10 repelling beads joined by 10 springs

Classical beads a to j move in three dimensions. Each of the springs ab, bc, cd, ch, de, ef, fg, fi, gh, ij has the energy r²/2, and each of the 45 pairs of beads adds 1/r, r being their distance. Springs can cross. Enclose the lowest energy E₀.

Bounds are rounded outwards (lower ones down, upper ones up), the best c down, and energies in other dimensions up. Gaps come from the printed bounds.

For any w > 0, 1/r ≥ m(w) − wr²/2 with m = (3/2)w^(1/3), and equality at w = 1/r³. Giving each pair a weight w leaves Σ m(w) plus a quadratic form in the positions, with the matrix Ω = L − L(w), where L is the springs' graph Laplacian and L(w) that of the weights. So Ω ⪰ 0 proves E₀ ≥ Σ m(w).

Equal weights. The degrees are 1, 2, 3, 2, 2, 3, 2, 2, 2, 1, and det(λ − L) = λ(λ − 1)(λ − 3)(λ³ − 7λ² + 13λ − 5)(λ⁴ − 9λ³ + 25λ² − 23λ + 4). Its lowest nonzero root, 0.22429, must cover the eigenvalue 10w of L(w), so w = 0.02242 (rounded down) and E₀ ≥ 19.03.

Paths. There are 10, 12, 11, 6, 3, 2, 1 pairs at graph distances D = 1, 2, 3, 4, 5, 6, 7. Try w = c/D³. By Cauchy–Schwarz a pair's r² is at most D times the sum of r² along a shortest path, so it loads each spring there by c/D², shared equally among such paths. The loads, divided by c, are
bc fi: 1 + 3/4 + 4/9 + 3/16 + 2/25 + 2/36 + 1/49 = 2.5379
cd ch ef fg: 1 + 3/4 + (7/2)/9 + 2/16 + (3/2)/25 + 1/36 + (1/2)/49 = 2.3619
de gh: 1 + 2/4 + (7/2)/9 + 3/16 + (3/2)/25 + 1/36 + (1/2)/49 = 2.1744
ab ij: 1 + 1/4 + 2/9 + 2/16 + 1/25 + 1/36 + 1/49 = 1.6854
Loads up to 1 keep Ω ⪰ 0, so c ≈ 0.3940. The unrounded c gives m ≈ 1.0997, 0.5498, 0.3666, 0.2749, 0.2199, 0.1833, 0.1571 and E₀ ≥ 24.46. Testing Ω directly allows c = 0.4666, for 25.87.

Free weights. E is convex in the Gram matrix of the beads, so its minimum in 9 dimensions is easy to find, and its unrounded distances give the best w, here rounded down.
pairs | D | r | w | m
ab ij | 1 | 1.166 | 0.631 | 1.2866
bc fi | 1 | 1.420 | 0.349 | 1.0561
cd ch ef fg | 1 | 1.377 | 0.382 | 1.0884
de gh | 1 | 1.330 | 0.425 | 1.1278
ac fj | 2 | 2.586 | 0.0578 | 0.5800
bd bh ei gi | 2 | 2.598 | 0.057 | 0.5773
ce cg df fh | 2 | 2.514 | 0.0629 | 0.5965
dh eg | 2 | 1.899 | 0.145 | 0.7880
ad ah ej gj | 3 | 3.707 | 0.0196 | 0.4044
be bg di hi | 3 | 3.866 | 0.0173 | 0.3879
cf | 3 | 3.325 | 0.0271 | 0.4506
dg eh | 3 | 2.319 | 0.0802 | 0.6469
ae ag dj hj | 4 | 5.004 | 0.00797 | 0.2996
bf ci | 4 | 4.745 | 0.00935 | 0.3160
af cj | 5 | 5.911 | 0.00484 | 0.2537
bi | 5 | 6.166 | 0.00426 | 0.2432
ai bj | 6 | 7.331 | 0.00253 | 0.2044
aj | 7 | 8.497 | 0.00163 | 0.1765
Ω has the diagonal 0.247, 0.855, 1.662, 0.803, 0.803, 1.662, 0.803, 0.803, 0.855, 0.247, and exact elimination finds only the positive pivots 0.247, 0.304, 0.600, 0.421, 0.195, 0.293, 0.166, 0.008, 0.008. So E₀ ≥ 26.805. Weights of 14 digits (<0.01 s) give 26.816838, and with the best of 150 descents in 3D,
26.816838 ≤ E₀ ≤ 26.816839.

Relative to the upper bound, the gap is 29% with equal weights, 8.8% with paths, 3.5% with the best c and under 0.0001% with free weights. The relaxed optimum spans 2 dimensions (numerically), with Σx² = 62.4, 3.61 along its principal axes. In a ground state the form ½ Σ Ω_ij x_i·x_j of the 14-digit weights can't exceed their gap, 1×10⁻⁶. Past its lowest 3, the eigenvalues of that Ω exceed 0.074, so the squared distances from a plane sum to at most 3×10⁻⁵. In 1D the best found is 29.333.